Frustrating spins 1 on a butterfly with four outer sites

All 8 sites have spin s = 1. H = Σ J Sᵢ·Sⱼ over 13 bonds:
J = 1 on 1–3, 1–4, 1–5, 1–6, 2–3, 2–4, 2–7, 2–8
J = x on 1–2, 3–5, 3–7, 4–6, 4–8
As x rises from 0, bound the first point x* at which the ground state's total spin changes.

Bounds are rounded outwards (lower ones down, upper ones up), and the intercepts and slopes of the states' lines are rounded up. Percentages come from the printed bounds.

Write H = A + xB. For x ≤ 0, Lieb–Mattis applies to the sublattices {1,2} and {3…8}, of spins 2×1 = 2 and 6×1 = 6, so S = 4. Let E be the lowest energy with S = 4, and F that of the other 8 sectors. Certified diagonalization (<0.1 s) gives, at x = 0:
S | multiplets | energy ≥ | slope ⟨B⟩ ≤
0 | 91 | −7.331 | −0.350
1 | 232 | −8.108 | 0.978
2 | 280 | −8.763 | 2.208
3 | 238 | −9.354 | 3.435
4 | 154 | −9.899 | 4.669
5 | 76 | −6.452 | 4.736
6 | 28 | −2.377 | 4.726
7 | 7 | 2.438 | 4.834
The one sector left out has energy ≥ 7.999.

Split B into solvable pieces, with S(…) summing spins:
  S₃·S(5,7) ≥ −1×(2 + 1) = −3; likewise S₄·S(6,8)
  S₁·S₂ ≥ −1×(1 + 1) = −2
So B ≥ −2×3 − 2 = −8. By Weyl, F ≥ −9.354 − 8x while E's state at x = 0 gives E ≤ −9.898 + 4.669x, so x* ≥ 0.544/12.669 ≥ 0.0429.

E and F are concave, so they lie above their chords and below their states' lines ⟨A⟩ + x⟨B⟩. The spin holds while one of E's lines is under F's chords, and has changed once one of F's lines is under E's chords. A coarse scan first finds the spin changed at x = 0.5, so start there.
x = 0.5: E ≥ −7.631 with line −9.808 + 4.356x, and F ≥ −7.958 (S = 0) with line −6.663 − 2.588x.
  −9.808 + 4.356x minus F's chord is −0.454 at 0 and 0.328 at 0.5, so x* ≥ 0.5×0.454/0.782 ≥ 0.29.
  −6.663 − 2.588x minus E's chord is 3.236 at 0 and −0.326 at 0.5, so x* ≤ 0.5×3.236/3.562 ≤ 0.46.
x = 0.4: E ≥ −8.071 with line −9.848 + 4.445x, and F ≥ −8.047 (S = 3) with line −9.267 + 3.052x.
  [0, 0.4] is safe: at worst, at 0.4, −8.070 < −8.047.
  −9.848 + 4.445x minus F's chord is −0.023 at 0.4 and 0.3325 at 0.5, so x* ≥ 0.4 + 0.1×0.023/0.3555 ≥ 0.406.
  −9.267 + 3.052x minus E's chord is 0.0248 at 0.4 and −0.11 at 0.5, so x* ≤ 0.4 + 0.1×0.0248/0.1348 ≤ 0.419.
x = 0.425: E ≥ −7.9598 with line −9.8399 + 4.4239x, and F ≥ −7.9708 (S = 3) with line −9.2526 + 3.0164x.
  −9.8399 + 4.4239x minus F's chord is −0.02334 at 0.4 and 0.0110575 at 0.425, so x* ≥ 0.4 + 0.025×0.02334/0.0343975 ≥ 0.4169.
  −9.2526 + 3.0164x minus E's chord is 0.02496 at 0.4 and −0.01083 at 0.425, so x* ≤ 0.4 + 0.025×0.02496/0.03579 ≤ 0.4175.

So 0.4169 ≤ x* ≤ 0.4175. The width is 0.14% of the lower end, and Weyl's bound reached 10% of that end. To first order in x, S = 3 would cross at (−9.354 + 9.899)/(4.669 − 3.435) ≈ 0.442. Classical spins start to cant near 0.382. Further diagonalization finds a ground state with S = 3 at x = 0.419; S = 0 at x = 0.5, 1, 1.5, 2, 3, 5 and 10.